A lower bound from overlapping impurity models for a sawtooth ring of 4 triangles in the Hubbard model

The eight sites have one orbital each, and the 12 bonds are 1–2–3–4, 1–4, 1–5, 1–6, 2–5, 2–7, 3–7, 3–8, 4–6 and 4–8. The Hamiltonian is H = −t Σ hᵢⱼ + U Σ nᵢ↑nᵢ↓, where hᵢⱼ = Σσ (c†ᵢσ cⱼσ + h.c.) hops along a bond. Here t = 1 and U = 3, so energies are in units of t.

We bound E₀, the lowest energy of this finite lattice model with six electrons, by writing H as small impurity models plus free electrons.

Bounds are rounded outwards (lower ones down, upper ones up). Gaps and their percentages come from the printed numbers.

The one-electron levels are −3.236, −1.414 (twice), 0, 1.236, 1.414 (twice) and 2, so six free electrons close a shell below a gap of 1.414. The best determinant found gives −8.708 and a Lanczos vector of spin 0 over 3136 determinants gives E₀ ≤ −9.480. The difference, 0.772, serves as the correlation energy.

Let P be the spin-summed density matrix of free electrons at a temperature τ. For τ = 0.5, the best of seven tried for single sites, the chemical potential is −0.56 and the occupations, each rounded from its full value, are 1.99, 1.69 (×2), 0.49, 0.05, 0.04 (×2) and 0.01. In P, site i is tied to just one other orbital, its bath fᵢ ∝ Σ Pᵢⱼcⱼ over j ≠ i. Since 3n↑n↓ = 1.5(n − 1)² + 1.5(n − 1), we take from H, for each site, the two-orbital piece 1.5(nᵢ − 1)² − vΣσ(c†ᵢσfᵢσ + h.c.) + a(nᵢ − 1) + b(Σσ f†ᵢσfᵢσ − 1), with fᵢ normalized. What remains has no interaction, and the lowest energies of all the parts add up to a lower bound, although the fᵢ overlap. A piece's lowest energy is taken over all electron numbers. Below, fᵢ is row i of 100P, rounded and without its smallest entries, for the first of the equivalent sites; v, a and b are tuned; and the slack is the piece's mean in the symmetry-averaged trial state less its bound.

sites | fᵢ ∝ | v | a | b | energy ≥ | slack
1, 2, 3, 4 | 51c₅ + 51c₆ + 36c₂ + 36c₄ − 8c₇ − 8c₈ − 7c₃ | 0.96 | 1.56 | 0.7 | −1.3961 | 0.044
5, 6, 7, 8 | 51c₁ + 51c₂ − 16c₈ − 8c₃ − 8c₄ + 3c₆ + 3c₇ | 0.59 | 1.49 | 0.36 | −0.7988 | 0.038

The 8 pieces add up to at least −8.7796. H's one-body matrix less theirs has eigenvalues e = −3.5605, −1.8679, −1.8675 (twice), −1.8591 (twice), −1.8070 and −1.7513, and the remainder is Σ e(n − 1) over those orbitals, plus (U/2)(6 − 8) = −3. With 6 electrons Σ e(n − 1) is at least 1.848, so E₀ ≥ −3 + 1.848 − 8.7796 = −9.9316. The 8 pieces' slacks add up to 0.328, which is 73% of the 0.4516 between this and the upper bound. The pieces take so much hopping that the gap at the Fermi level shrinks from 1.414 to almost nothing in the remainder.

With P unrounded, τ sets how far the baths reach. A piece can also be a bond with its baths (orthogonalized to it and each other), any one-body terms and tuned shares of U. Each bound is found and verified in about 0.05 s for sites and 0.2 s for bonds, and gaps are shares of the correlation energy.

τ | neighbours' share of Σ Pᵢⱼ², i ≠ j | E₀ ≥ from 8 sites | gap | E₀ ≥ from 12 bonds | gap
0.1 | 86% | −10.010 | 69% | −9.791 | 40%
0.2 | 88% | −9.980 | 65% | −9.779 | 39%
0.3 | 91% | −9.926 | 58% | −9.763 | 37%
0.5 | 96% | −9.906 | 55% | −9.765 | 37%
0.7 | 98% | −10.046 | 73% | −9.771 | 38%
1 | 99% | −10.261 | 101% | −9.788 | 40%
2 | 99.9% | −10.559 | 140% | −9.852 | 48%

At τ = 0.3, the 20 connected triples with their baths (up to six orbitals, 14 s) give E₀ ≥ −9.541, a gap of 7.9%. Without baths, the bounds and gaps are −12.130 (343%) for sites, −11.365 (244%) for bonds, −10.440 (124%) for triples and −10.158 (88%) for connected sets of four. At best, −9.541 ≤ E₀ ≤ −9.480. At other U, the best of those temperatures give:

U | best determinant | E₀ ≤ | τ | E₀ ≥ from sites | gap | τ | E₀ ≥ from bonds | gap
0.5 | −11.5552 | −11.5778 | 0.2 | −11.5949 | 76% | 0.1 | −11.5886 | 48%
1 | −10.983 | −11.073 | 0.2 | −11.138 | 72% | 0.2 | −11.115 | 47%
2 | −9.844 | −10.197 | 0.3 | −10.415 | 62% | 0.3 | −10.342 | 41%
4 | −7.693 | −8.900 | 0.5 | −9.527 | 52% | 1 | −9.319 | 35%
8 | −5.575 | −7.477 | 0.7 | −8.877 | 74% | 1 | −8.236 | 40%